Lowest level of a polyomino of 19 squares with repulsive, hard and free walls

· · A · · ·
· B C D E F
G H I J · ·
K L M N · ·
O P Q · · ·
R S · · · ·

In the union of these 19 unit squares, a particle has the energy ∫|∇ψ|² + ∮αψ², so that ∂ψ/∂n + αψ = 0 on the boundary. Here α = 0 (free, or Neumann) along the left of B; α = ∞ (hard, ψ = 0) along the top of A and the right of F; and α = 2 on every other wall. Bound the lowest eigenvalue λ, in the continuum. Which shared edges matter most to the lower bound?

Bounds are rounded outwards (lower ones down, upper ones up). Gaps and losses come from the printed bounds.

Along a straight run of squares, the energy per unit probability is at least the lowest level of an interval with the same length and end coefficients.

direction | runs | length | α at the ends | level ≥
along x | A | 1 | 2, 2 | 2.960
along x | BCDEF | 5 | 0, ∞ | 0.098
along x | GHIJ, KLMN | 4 | 2, 2 | 0.399
along x | OPQ | 3 | 2, 2 | 0.631
along x | RS | 2 | 2, 2 | 1.159
along y | ACIMQ | 5 | 2, ∞ | 0.327
along y | BHLPS | 5 | 2, 2 | 0.276
along y | DJN | 3 | 2, 2 | 0.631
along y | E, F | 1 | 2, 2 | 2.960
along y | GKOR | 4 | 2, 2 | 0.399

No square's two runs are cheaper than B's, so slicing gives λ ≥ 0.374.

From above, try a piecewise bilinear ψ with these corner values:

 ·  ·  0  0  ·  ·  ·
 ·  6  5  5  2  1  0
 2 10 15 12  4  0  0
 6 15 18 14  5  ·  ·
 5 14 15  7  2  ·  ·
 4  9  6  2  ·  ·  ·
 1  3  1  ·  ·  ·  ·

Summed over A to S, ∫|∇ψ|² = (150 + 354 + 456 + 328 + 48 + 4 + 556 + 196 + 112 + 448 + 492 + 52 + 382 + 460 + 364 + 316 + 526 + 204 + 220)/6 = 2834/3 and ∫ψ² = (300 + 3084 + 3306 + 1348 + 132 + 4 + 2728 + 7666 + 7888 + 2980 + 3846 + 8674 + 6748 + 1990 + 2482 + 4510 + 2284 + 750 + 922)/36 = 30821/18. The integral of ψ² is 908/3 where α = 2. So λ ≤ 27900/30821 ≤ 0.9053.

Hersch's method gives each shared edge its own number p, and adds p∫ψ² over that edge to the energy on one side and −p∫ψ² on the other, which changes nothing in total. Each square then separates into intervals with these Robin coefficients at their ends (α at walls), and λ is at least the lowest square's level. The table gives each interval's two coefficients and its ground state, with rounded constants and coordinates measured within the square, and adds up the exact levels, each rounded down.

square | x ends: ground state | y ends: ground state | level ≥
A | (2, 2): cos(1.72x − 0.86) | (−1.62, ∞): sinh(1.45(1−y)) | 2.960 − 2.107 = 0.853
B | (0, 0): 1 | (−0.22, 2): sin(0.907(1−y) + 0.43) | 0.822
C | (0, 0.49): cos(0.648x) | (−0.4, 1.62): sin(0.635(1−y) + 0.37) | 0.419 + 0.403 = 0.822
D | (−0.49, 1.47): sin(0.442(1−x) + 0.29) | (−0.33, 2): sin(0.799(1−y) + 0.38) | 0.195 + 0.638 = 0.833
E | (−1.47, 1.62): sinh(1.46(1−x) + 1.5) | (2, 2): cos(1.72y − 0.86) | −2.138 + 2.960 = 0.822
F | (−1.62, ∞): sinh(1.45(1−x)) | (2, 2): cos(1.72y − 0.86) | −2.107 + 2.960 = 0.853
G | (2, −0.76): sinh(0.446x + 0.23) | (−0.09, 2): sin(1.01(1−y) + 0.47) | −0.199 + 1.026 = 0.827
H | (0.76, 0.05): cos(0.813x − 0.75) | (−0.04, 0.22): cos(0.402y + 0.099) | 0.661 + 0.161 = 0.822
I | (−0.05, 0.48): cos(0.595x + 0.084) | (0.11, 0.4): cos(0.686y − 0.16) | 0.354 + 0.471 = 0.825
J | (−0.48, 2): sin(0.607(1−x) + 0.29) | (0.15, 0.33): cos(0.674y − 0.22) | 0.368 + 0.454 = 0.822
K | (2, −0.42): sin(0.692x + 0.33) | (0.27, 0.09): cos(0.585y − 0.43) | 0.479 + 0.342 = 0.821
L | (0.42, 0.09): cos(0.683x − 0.55) | (0.35, 0.04): cos(0.597y − 0.53) | 0.466 + 0.356 = 0.822
M | (−0.09, 0.72): cos(0.682x + 0.13) | (0.59, −0.11): cos(0.597y − 0.78) | 0.464 + 0.356 = 0.820
N | (−0.72, 2): sinh(0.335(1−x) + 0.17) | (2, −0.15): sin(0.967y + 0.45) | −0.113 + 0.934 = 0.821
O | (2, −0.32): sin(0.810x + 0.38) | (0.65, −0.27): sin(0.426y + 0.58) | 0.655 + 0.181 = 0.836
P | (0.32, 0.31): cos(0.773x − 0.39) | (0.96, −0.35): sin(0.477y + 0.46) | 0.598 + 0.227 = 0.825
Q | (−0.31, 2): sin(0.820(1−x) + 0.39) | (2, −0.59): sin(0.395y + 0.19) | 0.672 + 0.155 = 0.827
R | (2, −0.24): sin(0.889x + 0.42) | (2, −0.65): sin(0.186y + 0.093) | 0.790 + 0.034 = 0.824
S | (0.24, 2): sin(1.22(1−x) + 0.55) | (2, −0.96): sinh(0.813y + 0.43) | 1.484 − 0.661 = 0.823

Hence λ ≥ 0.820, set by M. Subdividing tightens this. Each row below uses the optimal p on its grid for the lower bound, and Rayleigh–Ritz with piecewise biquadratic functions for the upper one. Graded parts grow as 1:3:5:… from both ends.

parts per side | numbers p | functions | lower | upper | gap/upper | time
1 | 26 | 95 | 0.824 | 0.845 | 2.5% | 7 ms
2 equal | 128 | 343 | 0.8332 | 0.8420 | 1.0% | 20 ms
4 graded | 560 | 1295 | 0.8383 | 0.8408 | 0.30% | 40 ms
8 graded | 2336 | 5023 | 0.83991 | 0.84058 | 0.080% | 0.3 s
16 graded | 9536 | 19775 | 0.84037 | 0.84055 | 0.021% | 0.7 s

The undivided squares give 0.8243 with optimal p. Here one edge at a time is held at p = 0, a plain Neumann cut, and the others are re-optimized.

edge | size of its best p | λ ≥ | loss
A–C | 1.63 | 0.7492 | 0.0751
G–H | 0.75 | 0.7538 | 0.0705
M–N | 0.71 | 0.7748 | 0.0495
P–S | 0.96 | 0.7815 | 0.0428
M–Q | 0.59 | 0.7861 | 0.0382
I–J | 0.49 | 0.7929 | 0.0314
D–E | 1.47 | 0.7976 | 0.0267
K–L | 0.42 | 0.7979 | 0.0264
C–I | 0.40 | 0.8002 | 0.0241
L–P | 0.35 | 0.8045 | 0.0198
C–D | 0.49 | 0.8087 | 0.0156
O–R | 0.65 | 0.8118 | 0.0125
B–H | 0.22 | 0.8128 | 0.0115
P–Q | 0.31 | 0.8150 | 0.0093

No other edge costs more than the last row.